Bose–Hubbard model on the strained honeycomb lattice at fixed chemical potential: moment bootstrap

Each site of the infinite strained honeycomb lattice (zigzag chains, joined by vertical bonds) holds any number of bosons, n = b†b. A site has 2 zigzag bonds and 1 vertical bond.
H = −Σ_zigzag (b_i†b_j + h.c.) − 3 Σ_vertical (b_i†b_j + h.c.) + 3 Σ n_i(n_i − 1) − 2 Σ n_i.
Bound e, the lowest energy per site over all particle numbers.

Bounds and proved ranges are rounded outwards (lower ends down, upper ends up). Gaps come from the rounded bounds.

For a first lower bound, dropping (b_i − b_j)†(b_i − b_j) ≥ 0 from every bond leaves 3n(n − 1) − 7n on each site. For n = 0, 1, 2, … this convex function starts 0, −7, −8, −3, 8, so e ≥ −8.

Trial states give the upper bounds −5.380 from a mean-field product with ⟨n⟩ = 1.44 and |⟨b⟩| = 1.13; −5.568 from a product of clusters of 4 sites.

The bootstrap works with the moments of a large periodic lattice's ground state, which stays a ground state when averaged over the space group, complex conjugation and the global phase. Let 1 be a neighbour of site 0 across a zigzag bond and 2 be a neighbour across a vertical bond, and average over the choices. Then
e = −2⟨n⟩ + 3⟨b†²b²⟩ − 2⟨b₀†b₁⟩ − 3⟨b₀†b₂⟩.
Minimizing this under constraints that the ground state obeys gives a lower bound. For any operators O, the matrix ⟨O†O′⟩ is positive (positivity), and ⟨[H, O]⟩ = 0 (stationarity). As no O can lower the energy, the matrix G(O, O′) = ½⟨O†[H, O′] + O′†[H, O]⟩ is positive too (stability). For example,
G(b, b) = 2⟨n⟩ − 6⟨b†²b²⟩ + 2⟨b₀†b₁⟩ + 3⟨b₀†b₂⟩
G(b†, b†) = −2 + 10⟨n⟩ + 6⟨b†²b²⟩ − 2⟨b₀†b₁⟩ − 3⟨b₀†b₂⟩
G(n, n) = 2⟨b₀†b₁⟩ + 3⟨b₀†b₂⟩
G(b², b²) = −2⟨b†²b²⟩ − 12⟨b†³b³⟩ + 4⟨b₀†²b₀b₁⟩ + 6⟨b₀†²b₀b₂⟩
G(b†b², b†b²) = −4⟨b†²b²⟩ − 16⟨b†³b³⟩ − 6⟨b†⁴b⁴⟩ + 4⟨b₀†²b₀b₁⟩ + 6⟨b₀†²b₀b₂⟩ + 2⟨b₀†³b₀²b₁⟩ + 3⟨b₀†³b₀²b₂⟩
G(b†², b†²) = 4 + 80⟨n⟩ + 74⟨b†²b²⟩ + 12⟨b†³b³⟩ − 8⟨b₀†b₁⟩ − 12⟨b₀†b₂⟩ − 4⟨b₀†²b₀b₁⟩ − 6⟨b₀†²b₀b₂⟩
G(b, b†b²) = −4⟨b†²b²⟩ − 6⟨b†³b³⟩ + 2⟨b₀†²b₀b₁⟩ + 3⟨b₀†²b₀b₂⟩

The first rung is positivity for the operators 1, b₀², b₀³, and b, b† and n on site 0 and its 3 neighbours. Later rungs add stationarity and stability, which grow with the moments in use, and these groups of operators with their adjoints (not counting any that the first rung has):
hops (6 operators): b_i†b_j, n_j on bonds at site 0
far (30 operators): b within three steps
two-step (18 operators): b_i†b_k for two-step paths that contain site 0
cubics (32 operators): b_i, n_i b_i, n_i b_j, b_i†b_j² on the hops' bonds
pairs (13 operators): b_i², b_i b_j there
quartics (19 operators): b_i†²b_i², b_i†²b_i b_j, n_i n_j there
integers: ⟨O†(n₀ − m)(n₀ − m − 1)O′⟩ is positive, for m = 0…3 and O of degree 2 or less
Each dual certificate is checked in interval arithmetic. Its residual is controlled by a priori bounds ⟨b†ᵏbᵏ⟩ ≤ 2.2, 2.6, 2.9, 4.0, … for k = 1, 2, …, which follow from G(bᵏ, bᵏ) ≥ 0.

Each row keeps the earlier constraints. Where there was a choice, the first column shows the gap that each candidate would leave, and the best was taken. Gaps to −5.568 are relative to the size of the best trial state's hopping energy, which is 6.51.
gap if added | added | moments | largest matrix | e ≥ | gap | seconds (other candidates excluded)
– | first rung | 11 | 5 | −8.334 | 42% | 0.03
– | stationarity and stability | 21 | 5 | −8.334 | 42% | 0.03
hops 9.8%, far 42%, two-step 24%, cubics 13%, pairs 42%, quartics 35%, integers 37% | hops | 80 | 11 | −6.204 | 9.8% | 0.05
far 9.8%, two-step 7.3%, cubics 6.6%, pairs 7.9%, quartics 6.2%, integers 9.8% | quartics | 179 | 30 | −5.971 | 6.2% | 0.08
far 6.2%, two-step 4.4%, cubics 5.7%, pairs 6.2%, integers 6.1% | two-step | 269 | 48 | −5.853 | 4.4% | 0.2
far 4.1%, cubics 3.9%, pairs 4.3%, integers 4.3% | cubics | 471 | 48 | −5.825 | 3.9% | 0.5
far 2.7%, pairs 3.9%, integers 3.9% | far | 873 | 48 | −5.747 | 2.7% | 2
pairs 2.7%, integers 2.7% | integers | 881 | 48 | −5.747 | 2.7% | 2
– | pairs | 881 | 48 | −5.747 | 2.7% | 2
The last rung has 125 stationarity equations. Its gap is 5.6% without stability, 4.1% without quartics, 4.0% without cubics, 3.9% without far, 3.6% without two-step, 3.5% without hops, 2.9% without stationarity and still 2.7% without integers or without pairs.

Some optimal moments of the first and last rungs follow. They are uncertified, and quantities at an optimum use their unrounded values. Extremizing a moment on the last rung, with the energy held below the best trial state's, proves a range for it. A dash marks a first-rung moment that isn't in e.
moment | first rung | last rung | proved range
⟨n⟩ | 1.67 | 1.46 | 1.35 to 1.57
⟨b†²b²⟩ | 1.11 | 1.27 | 1.02 to 1.50
⟨b₀†b₁⟩ | 1.67 | 1.27 | 1.06 to 1.36
⟨b₀†b₂⟩ | 1.67 | 1.36 | 1.22 to 1.46
⟨n₀n₁⟩ | – | 2.06 | 1.73 to 2.39
⟨b†³b³⟩ | – | 0.58 | 0.36 to 0.73
At the last optimum, G(b, b†b²)² ≤ G(b, b) G(b†b², b†b²) reads 1.19² ≤ 1.95 × 3.89. The density is strictly between 1 and 2, which excludes a Mott insulator of integer filling. Maximizing e under the same constraints, with no trial state, gives e ≤ −2.588. In all, −5.747 ≤ e ≤ −5.568. Fitted to the last rung's moments, the operator A ≈ b₀ + 0.48n₀b₀ − 0.23 Σ_zigzag b_j − 0.92 Σ_vertical b_j + 0.018n₀ Σ_zigzag b_j + 0.065n₀ Σ_vertical b_j − 0.025 Σ_zigzag n_j b_j − 0.21 Σ_vertical n_j b_j has ⟨A†A⟩ = 0.0025 before rounding, against 1.5 for its first term alone, so its square is a nearly tight constraint.

With stationarity, stability, hops, quartics and two-step added, at other chemical potentials:
coefficient of Σ n | e ≥ | trial state's e | ⟨n⟩
1 | −2.23 | −2.00 | 0.64 to 1.10
−1/2 | −3.84 | −3.58 | 0.90 to 1.37
−7/2 | −8.27 | −7.94 | 1.43 to 1.90
−5 | −11.07 | −10.71 | 1.69 to 2.16